Bazley's bounds for two particles on a sphere, with inverse-quartic repulsion

Two spin-½ fermions on the surface of a sphere in ℝ³ have H = −½(∇₁² + ∇₂²) + V, with V = 20/r⁴ along the chord r, for unit radius. E is the second level of symmetry ³Pᵉ, whose states are functions of r times x₁y₂ − x₂y₁.

Bounds are rounded outwards (lower ones down, upper ones up). Gaps come from the printed numbers.

Write the state as f(r) times the free state with orbital momenta 1 and 1. On f, H = 2 + K + V, and means ⟨…⟩ have the weight r³(4 − r²) on [0, 2]. Here Krᵏ = ¼k(k + 6) rᵏ − k(k + 2) rᵏ⁻², so Kr² = −8 + 4r². ⟨Krᵏ⟩ = 0 gives ⟨r²⟩ = 2, ⟨r⁴⟩ = 24/5, ⟨r⁶⟩ = 64/5 and ⟨r⁸⟩ = 256/7.

K has eigenfunctions f₀ = 1 and f₁ = 1 − (1/2)r², at 0 and 4, and ⟨f₁²⟩ = ⟨1 − r² + (1/4)r⁴⟩ = 1 − 2 + 6/5 = 1/5. If P projects on the first n, Schwarz's inequality gives Bazley's V ≥ P(PV⁻¹P)⁻¹P. K plus this smaller operator is an n × n matrix with all other levels untouched, so its levels are lower bounds. V⁻¹ = r⁴/20 needs
⟨f₀|r⁴|f₀⟩ = ⟨r⁴⟩ = 24/5
⟨f₀|r⁴|f₁⟩ = ⟨r⁴ − (1/2)r⁶⟩ = 24/5 − 32/5 = −8/5
⟨f₁|r⁴|f₁⟩ = ⟨r⁴ − r⁶ + (1/4)r⁸⟩ = 24/5 − 64/5 + 64/7 = 8/7.
Normalized, V⁻¹ ≈ [[0.2400, −0.1789], [−0.1789, 0.2857]], which is inverted before rounding.
For n = 2, inverting and adding K gives [[7.8125, 4.8914], [4.8914, 10.5625]], with second eigenvalue 9.1875 + √(1.375² + 4.8914²) ≈ 14.268. Merging all its eigenvalues, 4.107 and 14.268, with the untouched 10, 18, … leaves E − 2 ≥ 10.000.

Against the weight's r³, ⟨r⁻⁴⟩ diverges, so first-order theory gives no upper bound. Here are the bounds on E − 2, with gaps relative to V's shift of this level, about 8.04.
n | lower | below the final upper bound
2 | 10.000 | 25%
3 | 11.553 | 6.0%
4 | 11.973 | 0.82%
8 | 12.03871 | 0.0051%
16 | 12.03912099 | 5.7×10⁻⁶%
32 | 12.0391214429 | 7.6×10⁻⁸%
Inner projections and Rayleigh–Ritz on 16 powers of r, odd ones included and the trial ones starting at r (0.12 s), give 12.039121436 ≤ E − 2 ≤ 12.039121449. Altogether 14.0391214429 ≤ E ≤ 14.039121449.